⁷⁵Rb in the f7/2–p3/2–p1/2–f5/2 shell model with a contact force

⁷⁵Rb is modelled as 17 protons and 18 neutrons outside an inert ⁴⁰Ca core, in the finite basis of the orbits 0f7/2, 1p3/2, 1p1/2 and 0f5/2 at ε = 0, 2.1, 4 and 6.5 MeV. They interact only through the contact force −C b³ δ(r₁ − r₂), for oscillator orbitals of length b, with C = 80 MeV for pairs of isospin 0 and 50 MeV for isospin 1. Bound the ground-state energy E, the lowest of 21,691 levels.

Bounds are rounded outwards (lower ones down, upper ones up). Gaps come from the printed numbers.

Some diagonal elements of the interaction V, in MeV:
p1/2–p1/2, J = 0, 1: −0.90, −1.44
p1/2–f5/2, J = 2, 3: −0.44, −1.10 (T = 0) and −0.41, 0 (T = 1)
f5/2–f5/2, J = 0…5: −1.82, −1.58, −0.42, −0.89, −0.17, −1.39
Between J = 0 pairs in f7/2, p3/2, p1/2, f5/2, V ≈ [−2.43, −0.97, −0.68, −2.11; −0.97, −1.80, −1.27, −0.84; −0.68, −1.27, −0.90, −0.59; −2.11, −0.84, −0.59, −1.82].

Average over all determinants of protons (f7/2)⁸ (p3/2)⁴ (p1/2)² (f5/2)³, neutrons (f7/2)⁸ (p3/2)⁴ (p1/2)² (f5/2)⁴. Pair counts times means of the unrounded V, isospin 0 then 1, are 36·(−1.29708) + 84·(−0.34743) for f7/2–f7/2, 32·(−0.82145) + 96·(−0.17114) for f7/2–p3/2, 16·(−0.82145) + 48·(−0.17114) for f7/2–p1/2, 28·(−1.45922) + 84·(−0.30400) for f7/2–f5/2, 10·(−1.72861) + 18·(−0.60021) for p3/2–p3/2, 8·(−2.16077) + 24·(−0.45016) for p3/2–p1/2, 14·(−0.82145) + 42·(−0.17114) for p3/2–f5/2, 3·(−1.44051) + 3·(−0.90032) for p1/2–p1/2, 7·(−0.82145) + 21·(−0.17114) for p1/2–f5/2 and 7·(−1.25076) + 14·(−0.36480) for f5/2–f5/2. With Σε = 78.3, this centroid gives E ≤ −233.14.

H is the sum over 595 pairs of V + (ε₁ + ε₂)/34, whose lowest eigenvalues, with their (J, T), are at least −8.205 (1, 0), −5.072 (0, 1), −3.197 (3, 0), −3.115 (2, 0), −3.064 (1, 0), −2.605 (1, 0) and −2.074 (5, 0). So E ≥ 595·(−8.205) ≥ −4881.98. By Sasaki's bound one pair state holds at most (35 − 1)/2 = 17 pairs, so filling the multiplets gives E ≥ 51·(−8.205) + 51·(−5.072) + 119·(−3.197) + 85·(−3.115) + 51·(−3.064) + 51·(−2.605) + 187·(−2.074) ≥ −1999.31.

Minimizing ⟨H⟩ over two-body density matrices that obey necessary conditions gives a lower bound. Coupled to good angular momentum, the matrix has 195 entries, with ⟨T²⟩ ≥ 3/4. D, Q and G require ⟨O†O⟩ ≥ 0 for O = aa, a†a† and a†a, and T1 and T2 require ⟨O†O + OO†⟩ ≥ 0 for a†a†a† and a†a†a, in blocks labelled by the rank and isospin of O. Where a row's optimum clearly violates a block not yet imposed, one is named.
conditions | blocks, largest size | E ≥ | gap | violated eigenvalue | time
D | 14, 8 | −3523.41 | 52713% | G(1, 0): −30 | 90 ms
DQ | 28, 8 | −276.14 | 590% | G(1, 0): −0.47 | 0.2 s
DG | 30, 13 | −251.55 | 196% | Q(3, 1): −0.14 | 0.2 s
DQG | 44, 13 | −244.69 | 85% | T2(3/2, 1/2): −0.058 | 0.3 s
+T1 | 63, 61 | −244.69 | 85% | T2(3/2, 1/2): −0.058 | 3 s
+T2 | 84, 183 | −242.65 | 53% | – | 31 s
From above, Hartree–Fock (0.5 s) gives −235.63 and diagonalization (21,691 states, 13 s) gives −239.37. So −242.65 ≤ E ≤ −239.37 MeV, with the lower bound from the +T2 row, whose own certificate isn't printed. Gaps to that upper bound are shares of 6.23 MeV, the trial state's gain below the centroid.

In the trial state, the DQG certificate's squares make up its gap of 5.32 MeV (G 71%, Q 29%). Of its 16 G blocks, these matter most. Listed, from unrounded values, are the lowest eigenvalue at the DQ optimum, the MeV lost if the block is dropped, its squares' value in the trial state, and the main transitions in its leading square.
block | eigenvalue | loss | value | transitions
(1, 0) | −0.47 | 4.3 | 0.72 | 56% f7/2→f7/2, 21% f5/2→f7/2, 12% p3/2→p3/2
(3, 0) | −0.45 | 0.75 | 0.64 | 41% f7/2→f7/2, 23% f5/2→f7/2, 19% f5/2→f5/2
(5, 0) | −0.40 | 0.64 | 0.24 | 65% f5/2→f7/2, 28% f7/2→f7/2, 4% f5/2→f5/2
(2, 0) | −0.38 | 0.61 | 0.32 | 46% p3/2→f7/2, 15% f7/2→p3/2, 15% f5/2→p1/2
(1, 1) | −0.05 | 0.45 | 0.99 | 41% f5/2→f7/2, 19% f7/2→f7/2, 10% p3/2→p3/2
(4, 0) | −0.35 | 0.34 | 0.25 | 34% p1/2→f7/2, 28% f5/2→p3/2, 20% p3/2→f7/2
(2, 1) | −0.06 | 0.20 | 0.53 | 20% f7/2→f7/2, 19% f5/2→f7/2, 18% p3/2→f7/2
(0, 1) | −0.003 | 0.023 | 0.07 | 59% f7/2→f7/2, 23% p3/2→p3/2, 9% f5/2→f5/2

The orbits' occupations (uncertified), and the number of pairs in the fullest J = 0 isotriplet, with I the total spin:
optimum | f7/2 | p3/2 | p1/2 | f5/2 | pairs | ⟨I²⟩
DQ | 14.65 | 7.19 | 3.48 | 9.68 | 8.11 | −126.9
DQG | 15.12 | 7.20 | 3.47 | 9.21 | 2.88 | 0.2
+T1 | 15.12 | 7.20 | 3.47 | 9.21 | 2.88 | 0.2
+T2 | 15.31 | 7.51 | 3.57 | 8.61 | 3.19 | 1.0
Hartree–Fock | 15.95 | 7.93 | 3.81 | 7.31 | 2.98 | 18.6
diagonalization | 15.55 | 7.75 | 3.78 | 7.93 | 3.14 | 8.8

With ⟨H⟩ ≤ −239.36 (just above the upper bound) added, the last rung proves that the lowest state has, on average, 14.02 to 16.00 nucleons in f7/2, 5.81 to 8.00 in p3/2, 1.83 to 4.00 in p1/2 and 7.08 to 10.89 in f5/2.